Weighted Anderson clusters for the spin-(3/2, 1) Heisenberg chain with three-site exchange

Each cell n ∈ ℤ has spins aₙ and bₙ of lengths 3/2 and 1 (ħ = 1), and

H = Σₙ [aₙ·bₙ + bₙ·aₙ₊₁ + 0.25 ({aₙ·bₙ, bₙ·aₙ₊₁} + {bₙ·aₙ₊₁, aₙ₊₁·bₙ₊₁})],

where braces are an anticommutator. Bound the ground-state energy per cell, e, by sharing each coupling among its copies in a finite cluster, equally and then optimally.

Gaps come from the printed, rounded bounds.

If the translates of K add up to H, then e is at least K's lowest level. All bounds are verified and rounded outwards. On the consecutive sites a₁, b₁, a₂, b₂ (written a₁…b₂), equal shares give

K = (1/2) (a₁·b₁ + a₂·b₂) + b₁·a₂ + (1/4) ({a₁·b₁, b₁·a₂} + {b₁·a₂, a₂·b₂}).

For total spin 0, with a₁ + b₁ of length ½, 3/2 or 5/2, the matrix is [[−15/4, −5√2/8, 0], [−5√2/8, −1, 3√6/8], [0, 3√6/8, −15/4]]. The lowest sectors of K begin at −4.25 for total spin 0 (3 multiplets), −3.915 for 1 (7), −3.571 for 2 (8) and −2.934 for 3 (6). So e ≥ −4.25.

On b₁…b₃, equal shares give

K = (1/2) (a₂·b₂ + a₃·b₃ + b₁·a₂ + b₂·a₃) + (1/4) {a₂·b₂, b₂·a₃} + (1/8) ({b₁·a₂, a₂·b₂} + {b₂·a₃, a₃·b₃}).

The lowest sectors of K begin at −3.621 for total spin 0 (7 multiplets), −4.064 for 1 (18), −3.541 for 2 (21) and −2.643 for 3 (17). So e ≥ −4.064.

The lowest multiplet has ⟨a₂·b₂⟩ = −0.51 and ⟨a₃·b₃⟩ = −0.97; ⟨b₁·a₂⟩ = −0.97 and ⟨b₂·a₃⟩ = −0.51. To first order, moving part of a positive coupling to a copy with a higher mean raises the level. Optimizing and rounding gives

K = 0.75 a₂·b₂ + 0.25 a₃·b₃ + 0.25 b₁·a₂ + 0.75 b₂·a₃ + 0.25 {a₂·b₂, b₂·a₃} + 0.125 {b₁·a₂, a₂·b₂} + 0.125 {b₂·a₃, a₃·b₃}.

The lowest sectors of K begin at −3.312 for total spin 0, −3.947 for 1, −3.397 for 2 and −2.636 for 3. So e ≥ −3.947. This cluster's −3.938 in the table below uses the shares before rounding.

Matrix-product states of bond dimension χ give e ≤ −3.384 (χ = 2), −3.602 (χ = 4), −3.628 (χ = 8), −3.640 (χ = 16), −3.643 (χ = 32) and −3.644 (χ = 48). For 7 of the 10 clusters tried, picked by their results, the table has the lower bound with equal shares, that level's total spin, and the bound with optimized shares. A gap is the distance to −3.644 as a fraction of |e| ≈ 3.644.

cluster | spins | states | equal shares | total spin | gap | optimized | gap | time
a₁…b₂ | 4 | 144 | −4.25 | 0 | 17% | −4.25 | 17% | 0.02 s
b₁…b₃ | 5 | 432 | −4.064 | 1 | 12% | −3.938 | 8.1% | 0.06 s
a₁…b₃ | 6 | 1728 | −3.802 | ½ | 4.3% | −3.769 | 3.4% | 0.2 s
b₁…a₄ | 6 | 1728 | −3.802 | ½ | 4.3% | −3.769 | 3.4% | 0.2 s
b₁…b₄ | 7 | 5184 | −3.796 | 3/2 | 4.2% | −3.731 | 2.4% | 0.3 s
a₁…a₄ | 7 | 6912 | −3.814 | 1 | 4.7% | −3.740 | 2.6% | 0.4 s
a₁…b₄ | 8 | 20736 | −3.784 | 0 | 3.8% | −3.731 | 2.4% | 2 s

So −3.731 ≤ e ≤ −3.644. The lower bound comes from the row b₁…b₄, by a separate certificate that is not printed. Optimized, a₁…b₃ already beats the −3.784 of eight spins with equal shares. On b₁…a₄ optimizing gains 0.033. With the rest kept equal, reweighting aₙ·bₙ and bₙ·aₙ₊₁ alone recovers 90% of the unrounded gain; {aₙ·bₙ, bₙ·aₙ₊₁} and {bₙ·aₙ₊₁, aₙ₊₁·bₙ₊₁} alone, 3% (separate gains need not add up).

On a₁…b₄, the rounded shares below, listed from left to right, prove e ≥ −3.732. This cluster's −3.731 in the table above uses the shares before rounding. At the optimum, some state of the lowest level gives all copies of a term one mean. The means are uncertified.

term | copies' means at equal shares | new shares | common mean at the optimum | trial state
aₙ·bₙ | −2.20, −2.09, −2.13, −2.24 | 0, 0.4, 0.49, 0.11 | −0.406 | 1.124
bₙ·aₙ₊₁ | 1.05, 0.95, 1.04 | 0.15, 0.51, 0.34 | −0.744 | −2.322
{aₙ·bₙ, bₙ·aₙ₊₁} | −5.55, −4.76, −5.36 | 0.01, 0.13, 0.11 | −5.093 | −4.819
{bₙ·aₙ₊₁, aₙ₊₁·bₙ₊₁} | −5.47, −4.94, −5.55 | 0.07, 0.12, 0.06 | −5.230 | −4.963

Periodic rings have the uncertified energies per cell −3.2503 for 3 cells (above [−3.731, −3.644]) and −3.7260 for 4 (inside).

With coupling J on {aₙ·bₙ, bₙ·aₙ₊₁} and {bₙ·aₙ₊₁, aₙ₊₁·bₙ₊₁}, the cluster b₁…b₃ has these rounded best shares. The upper bounds use χ ≤ 16.

J | equal-share bound | shares of aₙ·bₙ | bₙ·aₙ₊₁ | {bₙ·aₙ₊₁, aₙ₊₁·bₙ₊₁} | e ≥ | e ≤
0.125 | −3.215 | 0.75, 0.25 | 0.25, 0.75 | 0.0625, 0.0625 | −2.711 | −2.630
0.375 | −5.441 | 0.75, 0.25 | 0.25, 0.75 | 0.1875, 0.1875 | −5.400 | −4.916
0.5 | −6.890 | 0.7, 0.3 | 0.3, 0.7 | 0.25, 0.25 | −6.877 | −6.243
0.75 | −9.845 | 0.5, 0.5 | 0.5, 0.5 | 0.375, 0.375 | −9.845 | −8.944